Sums of squares for a spin-½ chain of period two with XZX, XZZ and Z terms

Each cell n ∈ ℤ has two spins ½, with Pauli matrices (Xₙ, Yₙ, Zₙ) and (X′ₙ, Y′ₙ, Z′ₙ), and

H = Σₙ [X′ₙZₙ₊₁X′ₙ₊₁ + 0.5 (XₙZ′ₙZₙ₊₁ + Z′ₙ)].

Bound the ground-state energy per cell, e, by writing H as a constant plus squares.

Bounds are rounded outwards (lower ones down, upper ones up), but values after ≈ are rounded to the nearest. Gaps come from the printed numbers.

Term by term, e ≥ −2. Anticommuting terms do better, with a term shared among its translates where that helps: (X′₁Z₂X′₂ + 0.5Z′₁)² = 1.25 and (0.25X₁Z′₁Z₂ + 0.25X₂Z′₂Z₃)² = 0.125, so e ≥ −√1.25 − √0.125 ≥ −1.472.

A square A†A has a nonnegative mean, and a Pauli string's lies in [−1, 1]. Write ≃ for equality once summed over translates.
A = 3 + Z′₁ + X₁Z′₁Z₂ + 2X′₁Z₂X′₂ has A†A = 15 + 6Z′₁ + 2X₁Z₂ + 6X₁Z′₁Z₂ + 12X′₁Z₂X′₂.
The summand of H is then ≃ (1/12) A†A − 5/4 − (1/6) X₁Z₂, so e ≥ −5/4 − 1/6 = −17/12 ≈ −1.4167.

A better choice:
B = 8Z₂ + 2X₁Z′₁ + 2Z₂Z′₂ + 6X′₁X′₂ − 2iY′₁X′₂ − Y′₁Y′₂ has B†B = 113 + 24Z′₁ + 36Z′₂ + 12Z′₁Z′₂ + 32X₁Z′₁Z₂ + 96X′₁Z₂X′₂ − 8Y′₁Z₂Y′₂ − 8X₁X′₁X′₂ + 8X₁Z′₁Z₂Z′₂ ≃ 113 + 60Z′₁ + 12Z′₁Z′₂ + 32X₁Z′₁Z₂ + 96X′₁Z₂X′₂ − 8Y′₁Z₂Y′₂ − 8X₁X′₁X′₂ + 8X₁Z′₁Z₂Z′₂.
C = 3 − 5Z′₂ − X₁Z₂ + 4X₁Z′₁Z₂ + 5X₂Z′₂Z₃ has C†C = 76 − 8Z′₁ − 30Z′₂ − 6X₁Z₂ − 50X₂Z₃ + 24X₁Z′₁Z₂ + 30X₂Z′₂Z₃ + 10X₁Z₂Z′₂ − 40X₁Z′₁Z₂Z′₂ ≃ 76 − 38Z′₁ − 56X₁Z₂ + 54X₁Z′₁Z₂ + 10X₁Z₂Z′₂ − 40X₁Z′₁Z₂Z′₂.
D = 8 + 2Z′₁ + Z′₂ + X₁Z₂ − Z′₁Z′₂ + 3X₁Z′₁Z₂ + 6X′₁Z₂X′₂ has D†D = 116 + 36Z′₁ + 12Z′₂ + 28X₁Z₂ − 12Z′₁Z′₂ + 52X₁Z′₁Z₂ + 96X′₁Z₂X′₂ + 12Y′₁Z₂Y′₂ + 12X₁X′₁X′₂ − 4X₁Z₂Z′₂ + 4X₁Z′₁Z₂Z′₂ ≃ 116 + 48Z′₁ + 28X₁Z₂ − 12Z′₁Z′₂ + 52X₁Z′₁Z₂ + 96X′₁Z₂X′₂ + 12Y′₁Z₂Y′₂ + 12X₁X′₁X′₂ − 4X₁Z₂Z′₂ + 4X₁Z′₁Z₂Z′₂.
The summand of H is then ≃ 0.0061 B†B + 0.0016 C†C + 0.0041 D†D − 1.2865 − 0.002 Z′₁ − 0.0252 X₁Z₂ − 0.024 Z′₁Z′₂ + 0.0052 X₁Z′₁Z₂ + 0.0208 X′₁Z₂X′₂ − 0.0004 Y′₁Z₂Y′₂ − 0.0004 X₁X′₁X′₂ + 0.0004 X₁Z₂Z′₂ − 0.0012 X₁Z′₁Z₂Z′₂, so e ≥ −1.3661, after subtracting the sizes of the leftover strings.

Matrix-product states of bond dimension χ give e ≤ −1.186 (χ = 2), −1.216 (χ = 4) and −1.217 (χ = 8 to 32). From its unrounded means, the best has ⟨B†B⟩ = 5.2, ⟨C†C⟩ = 33 and ⟨D†D⟩ = 4.8. With their weights these contribute 0.032 + 0.053 + 0.020 = 0.105 to its excess of about 0.149 over −1.3661, and the leftover strings the rest. The best product state found has −1.072, which puts the correlation energy at about 0.145. Gaps to −1.217 below are fractions of that.

A semidefinite program finds the best squares built from all strings, of limited length, in a window of sites (ordered 1, 1′, 2, …), with leftover terms of H bounded by their size:

most factors | most sites spanned | window | strings | e ≥ | gap | time
1 | 1 | 4 | 13 | −2 | 540% | 0.02 s
1 | 1 | 12 | 37 | −2 | 540% | 0.02 s
2 | 2 | 4 | 40 | −1.415 | 137% | 0.03 s
2 | 2 | 10 | 112 | −1.344 | 88% | 0.04 s
2 | 3 | 6 | 100 | −1.277 | 41% | 0.06 s
3 | 3 | 4 | 112 | −1.415 | 137% | 0.04 s
3 | 3 | 6 | 208 | −1.254 | 26% | 0.08 s
2 | 3 | 10 | 184 | −1.274 | 39% | 0.07 s
3 | 3 | 8 | 304 | −1.242 | 17% | 0.1 s
3 | 3 | 12 | 496 | −1.242 | 17% | 0.2 s
3 | 4 | 6 | 397 | −1.247 | 21% | 0.2 s
4 | 4 | 6 | 640 | −1.246 | 20% | 0.3 s
4 | 4 | 8 | 1024 | −1.235 | 12% | 0.7 s

So −1.235 ≤ e ≤ −1.217. The lower bound comes from the row (4, 4, 8), by a separate certificate that is not printed.

uncertified mean | best row's optimum | trial state
X′ₙZₙ₊₁X′ₙ₊₁ | −0.725 | −0.750
XₙZ′ₙZₙ₊₁ | −0.515 | −0.476
Z′ₙ | −0.504 | −0.459
XₙZₙ₊₁ | 0.407 | 0.338
Z′ₙZ′ₙ₊₁ | 0.477 | 0.398
Y′ₙZₙ₊₁Y′ₙ₊₁ | 0.291 | 0.238
XₙX′ₙX′ₙ₊₁ | −0.220 | −0.174
XₙZₙ₊₁Z′ₙ₊₁ | −0.244 | −0.192
XₙZ′ₙZₙ₊₁Z′ₙ₊₁ | 0.407 | 0.338